Quantum Max Cut on a graph with 6 vertices and 9 edges

On 6 qubits, hᵢⱼ = (1 − SWAPᵢⱼ)/2 projects on a singlet. Bound the top eigenvalue λ of Σ hᵢⱼ over the 9 edges 1–2, 1–4, 2–3, 2–5, 3–4, 3–5, 4–5, 4–6, 5–6.

Bounds are rounded outwards (lower ones down, upper ones up). Percentages come from the printed bounds, and the share of λ that the matching achieves is rounded down.

Any state's score bounds λ from below. A maximum cut, {1,3,5,6} | {2,4}, misses 3–5, 5–6, and scores 7/2 as a product state. Singlets on the matching 1–2, 3–5, 4–6 leave 1/4 on the other edges, and score 3 + 6/4 = 4.5.

From above, a star of d edges has Σh ≤ (d+1)/2, so the positive parts of 2⟨h⟩ − 1 form a fractional matching. Its dual, yᵢ + yⱼ ≥ 1 with y = 1 on {2,4,5} (0 elsewhere), gives λ ≤ (9 + 3)/2 = 6.

Squares of Hermitian operators are nonnegative, and expand by h² = h and {hᵢⱼ, hᵢₖ} = (hᵢⱼ + hᵢₖ − hⱼₖ)/2.
  (7 − 5h₁₂ − 4h₁₄)² = 49 − 35h₁₂ − 30h₁₄ − 10h₂₄, weight 13
  (9 − 6h₁₂ − 4(h₂₃ + h₂₅))² = 81 − 48h₁₂ − 36(h₂₃ + h₂₅) − 12(h₁₃ + h₁₅) − 8h₃₅, weight 8
  (9 − 4h₂₃ − 6h₃₄ − 5h₃₅)² = 81 − 34h₂₃ − 45h₃₄ − 40h₃₅ − 12h₂₄ − 10h₂₅ − 15h₄₅, weight 6
  (9 − 5h₁₄ − 6h₃₄ − 2h₄₆)² = 81 − 45h₁₄ − 51h₃₄ − 21h₄₆ − 15h₁₃ − 5h₁₆ − 6h₃₆, weight 10
  (8 − 3(h₂₅ + h₄₅) − 4h₃₅ − 5h₅₆)² = 64 − 21(h₂₅ + h₄₅) − 26h₃₅ − 30h₅₆ − 6(h₂₃ + h₃₄) − 4.5h₂₄ − 7.5(h₂₆ + h₄₆) − 10h₃₆, weight 9
  (3 − 2(h₂₃ + h₂₅ + h₃₅))² = 9 − 6(h₂₃ + h₂₅ + h₃₅), weight 50
  (3 − 2(h₄₅ + h₄₆ + h₅₆))² = 9 − 6(h₄₅ + h₄₆ + h₅₆), weight 94
The weighted sum is ≥ 0, with constant 13×49 + 8×81 + 6×81 + 10×81 + 9×64 + 50×9 + 94×9 = 4453. Dropping non-edges, each coefficient of −h should reach 840:
  1–2: 13×35 + 8×48 = 839, short by 1
  1–4: 13×30 + 10×45 = 840
  2–3: 8×36 + 6×34 + 9×6 + 50×6 = 846
  2–5: 8×36 + 6×10 + 9×21 + 50×6 = 837, short by 3
  3–4: 6×45 + 10×51 + 9×6 = 834, short by 6
  3–5: 8×8 + 6×40 + 9×26 + 50×6 = 838, short by 2
  4–5: 6×15 + 9×21 + 94×6 = 843
  4–6: 10×21 + 9×7.5 + 94×6 = 841.5
  5–6: 9×30 + 94×6 = 834, short by 6
Since h ≤ 1, λ ≤ (4453 + 18)/840 < 5.3227.

Diagonalization certifies 5.08069 ≤ λ ≤ 5.08070. Measured from the lower end, the stars are 18% off and these squares 4.8%. At level k of a hierarchy, a semidefinite program finds the best sum of squares of degree-k polynomials in Paulis or swaps:
  Pauli level 1 (15 moments): λ ≤ 6.6094, 30% off
  swap level 1 (60 moments): λ ≤ 5.0821, 0.028% off
  Pauli level 2 (60 moments): λ ≤ 5.08070, <0.001% off
  swap level 2 (75 moments, 0.2 s): λ ≤ 5.08070, <0.001% off

Total spin 3 scores 0. For each lower total spin S, the top eigenvalue, and its bound from swap level 1 with ⟨hS²⟩ = S(S+1)⟨h⟩ imposed:
  S = 2, irrep [5,1], dimension 6 − 1 = 5: 2.793; bound 2.794
  S = 1, irrep [4,2], dimension 15 − 6 = 9: 4.549; bound 4.553
  S = 0, irrep [3,3], dimension 20 − 15 = 5: x/2 ≈ 5.081, where x⁴ − 30x³ + 328x² − 1540x + 2596 = 0; bound 5.081
Only S = 0 has a bound reaching λ.

By the printed squares alone, the matching achieves 4.5/5.3227 ≥ 84.5% of λ.